Local energies for atoms coupled to cavities on a graph of eight sites and 15 bonds

The bonds ⟨ij⟩ are 1–2, 1–3, 1–4, 2–3, 2–4, 2–5, 3–4, 3–6, 4–7, 5–6, 5–7, 5–8, 6–7, 6–8, 7–8. N bosonic excitations hop by −Σ t(bᵢ†bⱼ + bⱼ†bᵢ). On sites 1 and 8 a two-level atom holds at most one, at energy δ, and elsewhere a cavity holds any number, at energy 0. Enclose the lowest eigenvalue E₀ for
  (a) N = 3; t = 1; δ = 0
  (b) N = 3; t = 1; δ = −1

Bounds are rounded outwards (lower ones down, upper ones up). Percentages come from the rounded numbers as printed.

(a) Use the symmetric wavefunction ψ of the N positions, labelled by the sites' occupations. A hop from a site with n bosons then carries a factor n. No off-diagonal element is positive, so by Perron–Frobenius some ground state is nonnegative and has every symmetry. Up to the site permutations (1 8)(2 6 4 5 3 7) and (2 3)(5 6), the amplitudes (with their weights) are ψ₁ on 12000000 (18), ψ₂ on 11100000 (36), ψ₃ on 11001000 (36), ψ₄ on 11000100 (72), ψ₅ on 11000001 (36), ψ₆ on 10002000 (18), ψ₇ on 10001100 (36), ψ₈ on 03000000 (6), ψ₉ on 02100000 (36), ψ₁₀ on 02001000 (18), ψ₁₁ on 02000100 (36), ψ₁₂ on 01110000 (12), ψ₁₃ on 01101000 (72), ψ₁₄ on 01100010 (36). The weight w counts the configurations that share an amplitude, times N!/Π nᵢ!. H is symmetric for the squared norm Σ wψ², and ⟨H⟩ = Σ wψ(Hψ)/Σ wψ². On the amplitudes, H acts as
  (Hψ)₁ = −4ψ₂ − 2ψ₃ − ψ₈ − 2ψ₉
  (Hψ)₂ = −2ψ₁ − 2ψ₂ − 2ψ₄ − 2ψ₉ − ψ₁₂
  (Hψ)₃ = −ψ₁ − 4ψ₄ − ψ₅ − ψ₆ − ψ₁₀ − 2ψ₁₃
  (Hψ)₄ = −ψ₂ − 2ψ₃ − 2ψ₄ − ψ₅ − ψ₇ − ψ₁₁ − ψ₁₃ − ψ₁₄
  (Hψ)₅ = −ψ₃ − 2ψ₄ − 3ψ₅ − ψ₆ − 2ψ₇
  (Hψ)₆ = −2ψ₃ − 2ψ₅ − 4ψ₇ − ψ₁₀ − 2ψ₁₁
  (Hψ)₇ = −2ψ₄ − 2ψ₅ − 2ψ₆ − 2ψ₇ − 2ψ₁₃ − ψ₁₄
  (Hψ)₈ = −3ψ₁ − 6ψ₉ − 3ψ₁₀
  (Hψ)₉ = −ψ₁ − 2ψ₂ − ψ₈ − 3ψ₉ − ψ₁₁ − 2ψ₁₂ − 2ψ₁₃
  (Hψ)₁₀ = −2ψ₃ − ψ₆ − ψ₈ − 2ψ₁₀ − 2ψ₁₁ − 4ψ₁₃
  (Hψ)₁₁ = −2ψ₄ − ψ₆ − ψ₉ − ψ₁₀ − ψ₁₁ − 4ψ₁₃ − 2ψ₁₄
  (Hψ)₁₂ = −3ψ₂ − 6ψ₉ − 3ψ₁₄
  (Hψ)₁₃ = −ψ₃ − ψ₄ − ψ₇ − ψ₉ − ψ₁₀ − 2ψ₁₁ − 3ψ₁₃ − 2ψ₁₄
  (Hψ)₁₄ = −2ψ₄ − ψ₇ − 2ψ₁₁ − ψ₁₂ − 4ψ₁₃ − 2ψ₁₄
The row sums are −9, −9, −10, −10, −9, −11, −11, −12, −12, −12, −12, −12, −12, −12, so E₀ ≥ −12 (Gershgorin).

For any positive ψ, the lowest level is a weighted average of the entry-by-entry ratios Hψ/ψ, as the overlap of ψ with that nonnegative ground state shows. So the least ratio is a lower bound (Barta), while ⟨H⟩ is an upper bound. ψ = (4, 4, 4, 4, 3, 4, 4, 5, 5, 5, 5, 5, 5, 5) gives Hψ = (−39, −39, −42, −42, −33, −45, −45, −57, −57, −57, −57, −57, −57, −57), with ratios −9.75, −9.75, −10.5, −10.5, −11, −11.25, −11.25, −11.4, −11.4, −11.4, −11.4, −11.4, −11.4, −11.4. The least gives E₀ ≥ −57/5 = −11.4, and ⟨H⟩ = (−2808 − 5616 − 6048 − 12096 − 3564 − 3240 − 6480 − 1710 − 10260 − 5130 − 10260 − 3420 − 20520 − 10260)/(288 + 576 + 576 + 1152 + 324 + 288 + 576 + 150 + 900 + 450 + 900 + 300 + 1800 + 900) = −939/85 ≤ −11.0470.

ψ = (12, 12, 14, 14, 12, 16, 16, 19, 19, 20, 20, 19, 20, 20) gives Hψ = (−133, −133, −156, −156, −126, −176, −176, −210, −210, −223, −223, −210, −223, −223), with ratios of about −11.08, −11.08, −11.14, −11.14, −10.5, −11, −11, −11.05, −11.05, −11.15, −11.15, −11.05, −11.15, −11.15. The least gives E₀ ≥ −11.15, and ⟨H⟩ = (−28728 − 57456 − 78624 − 157248 − 54432 − 50688 − 101376 − 23940 − 143640 − 80280 − 160560 − 47880 − 321120 − 160560)/(2592 + 5184 + 7056 + 14112 + 5184 + 4608 + 9216 + 2166 + 12996 + 7200 + 14400 + 4332 + 28800 + 14400) ≤ −11.0894.

Hence −11.15 ≤ E₀ ≤ −11.0894, a gap of 0.55% of the trial energy's depth below the best unsymmetrized configuration (at 0). Numerically (uncertified) E₀ ≈ −11.0920, so the lower bound has 96% of the slack.

(b) Now
  (Hψ)₁ = −ψ₁ − 4ψ₂ − 2ψ₃ − ψ₈ − 2ψ₉
  (Hψ)₂ = −2ψ₁ − 3ψ₂ − 2ψ₄ − 2ψ₉ − ψ₁₂
  (Hψ)₃ = −ψ₁ − ψ₃ − 4ψ₄ − ψ₅ − ψ₆ − ψ₁₀ − 2ψ₁₃
  (Hψ)₄ = −ψ₂ − 2ψ₃ − 3ψ₄ − ψ₅ − ψ₇ − ψ₁₁ − ψ₁₃ − ψ₁₄
  (Hψ)₅ = −ψ₃ − 2ψ₄ − 5ψ₅ − ψ₆ − 2ψ₇
  (Hψ)₆ = −2ψ₃ − 2ψ₅ − ψ₆ − 4ψ₇ − ψ₁₀ − 2ψ₁₁
  (Hψ)₇ = −2ψ₄ − 2ψ₅ − 2ψ₆ − 3ψ₇ − 2ψ₁₃ − ψ₁₄
  (Hψ)₈ = −3ψ₁ − 6ψ₉ − 3ψ₁₀
  (Hψ)₉ = −ψ₁ − 2ψ₂ − ψ₈ − 3ψ₉ − ψ₁₁ − 2ψ₁₂ − 2ψ₁₃
  (Hψ)₁₀ = −2ψ₃ − ψ₆ − ψ₈ − 2ψ₁₀ − 2ψ₁₁ − 4ψ₁₃
  (Hψ)₁₁ = −2ψ₄ − ψ₆ − ψ₉ − ψ₁₀ − ψ₁₁ − 4ψ₁₃ − 2ψ₁₄
  (Hψ)₁₂ = −3ψ₂ − 6ψ₉ − 3ψ₁₄
  (Hψ)₁₃ = −ψ₃ − ψ₄ − ψ₇ − ψ₉ − ψ₁₀ − 2ψ₁₁ − 3ψ₁₃ − 2ψ₁₄
  (Hψ)₁₄ = −2ψ₄ − ψ₇ − 2ψ₁₁ − ψ₁₂ − 4ψ₁₃ − 2ψ₁₄
The row sums are −10, −10, −11, −11, −11, −12, −12, −12, −12, −12, −12, −12, −12, −12, so E₀ ≥ −12.

ψ = (9, 9, 11, 11, 11, 13, 13, 12, 12, 13, 13, 12, 13, 13) gives Hψ = (−103, −103, −127, −127, −127, −148, −148, −138, −138, −151, −151, −138, −151, −151), with ratios of about −11.44, −11.44, −11.55, −11.55, −11.55, −11.38, −11.38, −11.5, −11.5, −11.62, −11.62, −11.5, −11.62, −11.62. The least gives E₀ ≥ −151/13 ≥ −11.6154, and ⟨H⟩ = (−16686 − 33372 − 50292 − 100584 − 50292 − 34632 − 69264 − 9936 − 59616 − 35334 − 70668 − 19872 − 141336 − 70668)/(1458 + 2916 + 4356 + 8712 + 4356 + 3042 + 6084 + 864 + 5184 + 3042 + 6084 + 1728 + 12168 + 6084) ≤ −11.5401.

ψ = (50, 50, 62, 62, 62, 72, 72, 67, 67, 74, 74, 67, 74, 74) gives Hψ = (−575, −575, −716, −716, −712, −830, −830, −774, −774, −855, −855, −774, −855, −855), with ratios of about −11.5, −11.5, −11.55, −11.55, −11.48, −11.53, −11.53, −11.55, −11.55, −11.55, −11.55, −11.55, −11.55, −11.55. The least gives E₀ ≥ −855/74 ≥ −11.5541, and ⟨H⟩ = (−517500 − 1035000 − 1598112 − 3196224 − 1589184 − 1075680 − 2151360 − 311148 − 1866888 − 1138860 − 2277720 − 622296 − 4555440 − 2277720)/(45000 + 90000 + 138384 + 276768 + 138384 + 93312 + 186624 + 26934 + 161604 + 98568 + 197136 + 53868 + 394272 + 197136) ≤ −11.5411.

Hence −11.5541 ≤ E₀ ≤ −11.5411, a gap of 0.14% of the trial energy's depth below the best unsymmetrized configuration (at −2). Numerically E₀ ≈ −11.5412, so the lower bound has over 99% of the slack.